Anisotropic Rabi model with a Stark term and a Kerr term: which of two sectors lies lower

A doublet (σz = ±1, σ₊ = σ₋† = |↑⟩⟨↓|) couples to an untruncated oscillator a. In units of a's quantum,
H = a†a + 0.1σz − 0.5σz a†a + 0.2a†²a² + 1.5(aσ₊ + a†σ₋) + 0.2(a†σ₊ + aσ₋).
E₁ is the lowest energy among the states that H connects to |0,↓⟩ (no quanta), and E₂ the same for |0,↑⟩. Enclose E₂ − E₁.

Bounds are rounded outwards (lower ones down, upper ones up), and pivots are rounded down. Gaps come from the printed numbers.

First sector. aσ₊ annihilates |0,↓⟩, and a†σ₊ and a†σ₋ alternately generate |0,↓⟩, |1,↑⟩, |2,↓⟩, |3,↑⟩, |4,↓⟩, …. In this chain d(n) = ⟨n|H|n⟩ and β(n) = ⟨n−1|H|n⟩², counting sites from 0.
|2j,↓⟩: d(2j) = 2j − 0.1 + 0.5(2j) + 0.2(2j)(2j−1) = 0.8j² + 2.6j − 0.1, β(2j) = 2.25(2j).
|2j+1,↑⟩: d(2j+1) = (2j+1) + 0.1 − 0.5(2j+1) + 0.2(2j+1)(2j) = 0.8j² + 1.4j + 0.6, β(2j+1) = 0.04(2j+1).
Thus d = −0.1, 0.6, 3.3, 2.8, 8.3, 6.6, 14.9, 12, … and β = 0, 0.04, 4.5, 0.12, 9, 0.2, 13.5, 0.28, ….

Second sector. aσ₋ annihilates |0,↑⟩, and a†σ₋ and a†σ₊ alternately generate |0,↑⟩, |1,↓⟩, |2,↑⟩, |3,↓⟩, |4,↑⟩, ….
|2j,↑⟩: d(2j) = 2j + 0.1 − 0.5(2j) + 0.2(2j)(2j−1) = 0.8j² + 0.6j + 0.1, β(2j) = 0.04(2j).
|2j+1,↓⟩: d(2j+1) = (2j+1) − 0.1 + 0.5(2j+1) + 0.2(2j+1)(2j) = 0.8j² + 3.4j + 1.4, β(2j+1) = 2.25(2j+1).
Thus d = 0.1, 1.4, 1.5, 5.6, 4.5, 11.4, 9.1, 18.8, … and β = 0, 2.25, 0.08, 6.75, 0.16, 11.25, 0.24, 15.75, ….

In the second sector, ψ = (20, −13, 3, −1) has Σψ² = 579 and Σdψ² = 40 + 236.6 + 13.5 + 5.6 = 295.7, and the links subtract 2(260√2.25 + 39√0.08 + 3√6.75) ≥ 817.65, so ⟨H⟩ ≤ (295.7 − 817.65)/579 ≤ −0.901. For any weight q > 0, a link can lower the energy by at most qψ(n)² + (β/q)ψ(n−1)², by a completed square. So H ≥ diag R, with R(n) = d(n) − q(n) − β(n+1)/q(n+1) and q(0) = 0. In the first sector, q(2j) = 2(2j) and q(2j+1) = 0.64(2j+1) give
R(2j) = 0.8j² + 2.6j − 0.1 − 2(2j) − 0.0625 = 0.8j² − 1.4j − 0.1625,
R(2j+1) = 0.8j² + 1.4j + 0.6 − 0.64(2j+1) − 1.125 = 0.8j² + 0.12j − 1.165.
Beyond site 3, R(n) ≥ R(4) = 0.2375 ≥ x = −0.635, so there the pivots of H − x, eliminated inwards by p(n) = d(n) − x − β(n+1)/p(n+1), are at least q(n). From q(4) = 8, rounding down:
p(3): 3.435 − 9/8 → 2.31
p(2): 3.935 − 0.12/2.31 → 3.883
p(1): 1.235 − 4.5/3.883 → 0.076
p(0): 0.535 − 0.04/0.076 → 0.008
All are positive, so E₁ ≥ −0.635 > −0.901 ≥ E₂.

Conversely, for E₁, ψ = (8, −20, 11, −1) has Σψ² = 586 and Σdψ² = −6.4 + 240 + 399.3 + 2.8 = 635.7, and the links subtract 2(160√0.04 + 220√4.5 + 11√0.12) ≥ 1005, so ⟨H⟩ ≤ (635.7 − 1005)/586 ≤ −0.63. For E₂, q(2j) = 0.625(2j) and q(2j+1) = 2(2j+1) give
R(2j) = 0.8j² + 0.6j + 0.1 − 0.625(2j) − 1.125 = 0.8j² − 0.65j − 1.025,
R(2j+1) = 0.8j² + 3.4j + 1.4 − 2(2j+1) − 0.064 = 0.8j² − 0.6j − 0.664.
Beyond site 3, R(n) ≥ R(4) = 0.875 ≥ x = −0.904, and from q(4) = 2.5:
p(3): 6.504 − 0.16/2.5 → 6.44
p(2): 2.404 − 6.75/6.44 → 1.355
p(1): 2.304 − 0.08/1.355 → 2.244
p(0): 1.004 − 2.25/2.244 → 0.001
Hence 0.266 ≤ E₁ − E₂ ≤ −0.63 + 0.904 = 0.274.

With more digits, and the two gaps' sum relative to the splitting of about 0.269:
last site kept | E₁ | E₂ | both gaps/splitting | decided | time
1 | [−0.77, −0.15] | [−0.905, −0.884] | 2.4 | yes | 6 ms
2 | [−0.637, −0.623] | [−0.9039, −0.8949] | 0.086 | yes | 6 ms
3 | [−0.6341, −0.6305] | [−0.90280, −0.90265] | 0.014 | yes | 8 ms
4 | [−0.633575, −0.633544] | [−0.902738, −0.902720] | 1.8e-4 | yes | 7 ms
5 | [−0.6335606, −0.6335580] | [−0.902733668, −0.902733586] | 1.0e-5 | yes | 8 ms
So −0.2691757 ≤ E₂ − E₁ ≤ −0.2691729 from the last row, against 0.2 without the coupling. The last row's upper states have ⟨a†a⟩ ≈ 1.12 and ⟨σz⟩ ≈ 0.392, against ⟨a†a⟩ ≈ 0.337 and ⟨σz⟩ ≈ 0.387 (uncertified).

With the couplings scaled by λ:
λ | E₂ − E₁
0.25 | [0.103, 0.104]
0.5 | [−0.120, −0.119]
0.75 | [−0.299, −0.298]
1 | [−0.270, −0.269]
1.25 | [−0.177, −0.176]
1.5 | [−0.0720, −0.0719]
2 | [0.0962, 0.0963]
Both levels are continuous in λ, so they cross between λ = 0.25 and 0.5, and again between 1.5 and 2.